He⁺, 0.54 bohr off the centre of a cavity of radius 0.6: a moment bootstrap for the energy, and which identities to add

An electron moves at distance a from a nucleus A of charge 2, fixed on the z axis at z = −0.27. Its distance from the point B on that axis at z = 0.27 is b, and a hard wall confines it to b ≤ 0.6. E is the ground-state energy. In atomic units
  H = −∇²/2 + V, with V = −2/a.
A large variational calculation gives E ≈ 9.8539 (computed). The task is to prove a lower bound without a basis set.

The configurations are |a − b| ≤ 0.54 ≤ a + b with b ≤ 0.6. Let c = (a² + b² − 0.2916)/(2ab), the cosine of the angle between the directions to A and B. The lowest state is unique and has no nodes, so it is a function of a and b. With Δ = ∇²,
  |∇a|² = 1, |∇b|² = 1, ∇a·∇b = c, Δa = 2/a, Δb = 2/b.

Let ψ be the lowest state, ⟨X⟩ the mean of X with weight |ψ|², and g = ∇ ln ψ. For any function f, ⟨f(H − E)⟩ = 0, which after integrating by parts reads
  ⟨f|g|²/2 + f(V − E) − Δf/4⟩ = 0.
For any vector field Y, integrating by parts gives
  ⟨Y·g + div Y/2⟩ = 0,
where div(h∇v) = ∇h·∇v + hΔv. Here Y and ∇f must stay bounded near the charges, have no jumps, and grow at most like a power, so that no boundary term is left. The bootstrap keeps a few of these identities, forgets that they come from a wave function, and allows any probability distribution of the configuration and of g that satisfies them. The bound is the lowest energy of any allowed distribution. An identity that this distribution already satisfies can't improve it alone. One that it violates may not either, if other distributions tie with it. To prove a bound, add the identities with multipliers, so that f and Y become sums. Completing the square in g gives
  ⟨f(V − E) − Δf/4 + div Y/2 − |Y|²/(2f)⟩ ≤ 0, provided that f ≥ 0.
So if the function in these brackets is nowhere negative with E₀ in place of E, then (E − E₀)⟨f⟩ ≥ 0, and E ≥ E₀. “Proved” means that this was verified rigorously for all configurations by Bernstein subdivision. Proved bounds are rounded down, and the gaps and their percentages come from the bounds and E as printed. Limits are for ε → 0⁺, and a vanishing probability can still add to a mean that is large there. The distributions are rounded, so they meet even the kept identities only to within about 3% of their terms.

Each round scans a list of 28 simple identities for single additions, taking each f with its matching Y. It also looks for groups, by adding all the identities up to some degree and, if they gain, dropping the least useful in turn. It sets aside additions that gain too little, are numerically doubtful, or would bring more than 6 new identities or 17 in all. Of the rest it keeps the one with the largest estimate of ln(old gap/new gap)/(n + 1), even if another has a better bound. Here n is the number of identities added, and the gap is to the computed E. Any other additions shown are picked afterwards, and only if their bounds are worse and don't nearly tie. The tests on the distributions also come afterwards, and play no part in the choice.

Start with (1), (2) and (3):
  (1) f = 1: ⟨|g|²⟩/2 − 2⟨1/a⟩ − E = 0.
  (2) Y = ∇a: ⟨∇a·g⟩ + ⟨1/a⟩ = 0.
  (3) Y = ∇b: ⟨∇b·g⟩ + ⟨1/b⟩ = 0.
With f = 1 and Y = 2∇a, E ≥ −2 is proved, which leaves a gap of 12 to the computed E.
The allowed distribution with the lowest energy is about this one (computed), which no wave function has:
  probability 0.956 at a = 1.06, b = 0.6 (at the wall, on the side of B), with g = −2∇a
  probability 0.044 at a = 0.04, b = 0.5 (between A and B), with g = −2∇a

Round 1. Some of the candidate identities, tested on this distribution with E = −2:
  (4) Y = b∇b: ⟨b∇b·g⟩ + 3/2 = 0.
    Here the left side is −1.03 + 1.50 ≈ 0.47.
  (5) f = b³: ⟨b³|g|²⟩/2 − 3⟨b⟩ − 2⟨b³/a⟩ − E⟨b³⟩ = 0.
    Here the left side is 0.42 − 1.79 − 0.66 + 0.42 ≈ −1.61.
  (6) Y = b³∇a: ⟨b³∇a·g⟩ + ⟨b³/a⟩ + 3⟨b²c⟩/2 = 0.
    Here the left side is −0.424 + 0.332 + 0.467 ≈ 0.375.
  (7) Y = b³∇b: ⟨b³∇b·g⟩ + 5⟨b²⟩/2 = 0.
    Here the left side is −0.376 + 0.888 ≈ 0.512.
  (8) Y = a∇b: ⟨a∇b·g⟩ + ⟨a/b⟩ + ⟨c⟩/2 = 0.
    Here the left side is −1.90 + 1.69 + 0.43 ≈ 0.22.
  (9) Y = b∇a: ⟨b∇a·g⟩ + ⟨b/a⟩ + ⟨c⟩/2 = 0.
    Here the left side is −1.19 + 1.09 + 0.43 ≈ 0.33.
Adding identities to those kept so far would give (computed):
  (4): E ≥ −1.9
  (5), (6) and (7): E ≥ 3.8
  (8): no gain (meaning under about 1% of what is left to gain)
  (9): E ≥ −1.7
Keep (5), (6) and (7). Leaving one of them out would give, for example (computed):
  (5) and (6) alone: E ≥ 3.5
  (5) and (7) alone: E ≥ 3.4
With f = 1 − 4.2b³ and Y = (1 − 2b³)∇a + (1.2 − 4b³)∇b, E ≥ 3.6 is proved, which leaves a gap of 6.3.

Round 2. Some of the candidate identities:
  (10) Y = a∇a: ⟨a∇a·g⟩ + 3/2 = 0.
  (11) f = a: ⟨a|g|²⟩/2 − ⟨1/a⟩/2 − 2 − E⟨a⟩ = 0.
Adding identities to those kept so far would give (computed):
  (10): E ≥ 4.5
  (9): E ≥ 4.1
  (4): E ≥ 4.8
  (4) and (10): E ≥ 5.7
  (8), (10) and (11): E ≥ 4.6
Keep (4) and (10). With f = 1 − 4.26b³ and Y = (1.14 − 0.6a − 3b³)∇a + (0.02 + 5b − 11b³)∇b, E ≥ 5.5 is proved, which leaves a gap of 4.4.
One more round was tried, but did not end in a better proved bound.

With 8 identities, the gap is 37% of the first one.